Ten strictly correlated electrons in a dome-shaped cloud

In continuous three-dimensional space, ten electrons have a density ρ ∝ (1 − r²/4) for r < 2. Pairs at distance d repel with w = 1/d. V is the least mean repulsion of any plan, a joint distribution of the 10 positions with density ρ.

Bounds on V are rounded outwards (lower ones down, upper ones up), and percentages come from the printed numbers unless stated otherwise.

A first bound uses only ∫r²ρ = 10·(12/7) = 120/7. As Σ_{i<j} d² = 10Σ|r_i|² − |Σr_i|², the mean d² of the 45 pairs is at most (2/9)·(120/7) ≈ 3.81, and since w is falling and convex in d², V is at least 45 times w at that d²: V ≥ 23.0.

Upper bounds. The mean number N(r) within r is 1, 2, … at r = 0.702, 0.900, 1.05, 1.17, 1.29, 1.39, 1.50, 1.61, 1.74. Cut ρ into 2000 thin shells of equal weight, deal them into 200 equally likely configurations, optimize each one's angles and rotate it at random. Placing electrons at N(r) = t, 1 + t, 2 + t, … for 0 < t < 1 gives V ≤ 25.9383, the zigzag t, 2 − t, 2 + t, 4 − t, 4 + t, … gives 25.8931, and annealing the deal gives 25.8790 (7 s).

Lower bounds. Suppose w ≥ g = u(r) + u(r′) + Σ_{l≤L} K_l(r, r′) P_l(cos θ) at all radii and mutual angles θ, where each kernel K_l is positive semidefinite. Summed over all pairs and self-pairs, its term is a sum of squared multipole moments, which average at least those of ρ (zero for l > 0). So V ≥ 9∫ρu + ½∬ρρK₀ − ½Σ∫ρK_l(r, r). A semidefinite program finds g in 18 radial splines, and interval arithmetic checks it everywhere, lowering it slightly where needed. Gaps to the best plan are relative to its repulsion:
L | unknowns | V ≥ | gap | time | g at r = r′ = 1.3
0 | 171 | 18.9143 | 27% | 5 s | 0.385
1 | 342 | 24.5698 | 5.1% | 7 s | 0.541 + 0.229 cos θ
2 | 513 | 25.5798 | 1.2% | 7 s | 0.590 + 0.303 cos θ + 0.097 P₂
3 | 684 | 25.8576 | 0.083% | 7 s | 0.620 + 0.356 cos θ + 0.160 P₂ + 0.047 P₃
4 | 855 | no gain | 0.083% | 8 s | 0.620 + 0.356 cos θ + 0.160 P₂ + 0.047 P₃
Terms of g under 0.0005 in size are left out.

So 25.8576 ≤ V ≤ 25.8790. What follows is uncertified. In the best plan, multipole fluctuations account for 3% of the unrounded gap (l = 0), 6% (l = 1), 9% (l = 2) and 14% (l = 3). The rest is any other l, w − g on the plan's pairs, and discretization.

The bound's derivative approximates the Kantorovich potential v = δV/δρ; a trap −v would balance the repulsion. The last three columns are averages over the best plan, for an electron at r and for the count within r:
r | N(r) | ρ | v − v(1.9) | r² × outward force | distance to nearest neighbour | count's variance
0.4 | 0.20 | 0.72 | 2.97 | 0.19 | 1.2 | 0.16
0.59 | 0.61 | 0.68 | 2.72 | 0.58 | 1.2 | 0.24
0.83 | 1.60 | 0.62 | 2.27 | 1.45 | 1.3 | 0.63
0.99 | 2.59 | 0.56 | 1.92 | 2.21 | 1.2 | 0.76
1.1 | 3.40 | 0.52 | 1.67 | 2.73 | 1.3 | 1.06
1.2 | 4.23 | 0.48 | 1.44 | 3.22 | 1.3 | 1.04
1.3 | 5.13 | 0.43 | 1.22 | 3.80 | 1.3 | 0.18
1.4 | 6.05 | 0.38 | 0.995 | 4.31 | 1.3 | 1.36
1.6 | 7.88 | 0.27 | 0.571 | 5.17 | 1.4 | 1.06
1.7 | 8.70 | 0.21 | 0.372 | 5.61 | 1.5 | 0.60
1.8 | 9.37 | 0.14 | 0.183 | 5.96 | 1.5 | 0.23
1.9 | 9.83 | 0.073 | 0 | 6.26 | 1.7 | 0.14

How closely the rounded series for g follow w at r = r′ = 1.3:
θ | w | L = 1 | L = 2 | L = 3
15° | 2.947 | 0.762 | 0.970 | 1.146
30° | 1.486 | 0.739 | 0.913 | 1.044
45° | 1.005 | 0.703 | 0.829 | 0.903
60° | 0.769 | 0.656 | 0.729 | 0.757
75° | 0.632 | 0.600 | 0.630 | 0.632
90° | 0.544 | 0.541 | 0.542 | 0.540
105° | 0.485 | 0.482 | 0.473 | 0.480
120° | 0.444 | 0.427 | 0.426 | 0.443
150° | 0.398 | 0.343 | 0.388 | 0.396
180° | 0.385 | 0.312 | 0.384 | 0.377

Each program's dual is a relaxed pair distribution. In any plan 10 + 2⟨Σ_{i<j} P_l(cos θ)⟩ is a mean square, but these distributions need to keep it nonnegative only for l ≤ L:
l | L = 1 | L = 2 | L = 3 | plan
1 | 0.2 | 0.2 | 0.2 | 0.1
2 | −31 | 0.4 | 0.7 | 0.5
3 | 23 | −25 | 0.3 | 0.2
4 | 36 | 47 | 1.4 | 0.6
5 | −4 | 3 | 29 | 26
6 | −6 | 23 | 14 | 18

Some of the plan's configurations, as radii and angles from the outermost, with their repulsion before rounding:
1.7 at 0°, 1.5 at 125°, 1.5 at 125°, 1.5 at 123°, 1.5 at 123°, 1.1 at 66°, 1.1 at 65°, 1.1 at 65°, 1.1 at 65°, 0.32 at 176°: repulsion 26.1
1.8 at 0°, 1.5 at 121°, 1.5 at 121°, 1.5 at 121°, 1.5 at 121°, 1.0 at 65°, 1.0 at 65°, 0.99 at 64°, 0.99 at 64°, 0.46 at 180°: repulsion 25.9
1.8 at 0°, 1.6 at 120°, 1.6 at 120°, 1.6 at 120°, 1.6 at 120°, 1.0 at 66°, 1.0 at 66°, 0.95 at 65°, 0.94 at 64°, 0.55 at 179°: repulsion 25.8
1.8 at 0°, 1.7 at 116°, 1.7 at 111°, 1.4 at 122°, 1.4 at 125°, 1.2 at 68°, 1.2 at 67°, 0.84 at 61°, 0.78 at 58°, 0.62 at 160°: repulsion 25.8
1.8 at 0°, 1.8 at 117°, 1.7 at 103°, 1.4 at 121°, 1.3 at 128°, 1.3 at 69°, 1.2 at 68°, 0.85 at 65°, 0.70 at 54°, 0.68 at 154°: repulsion 25.8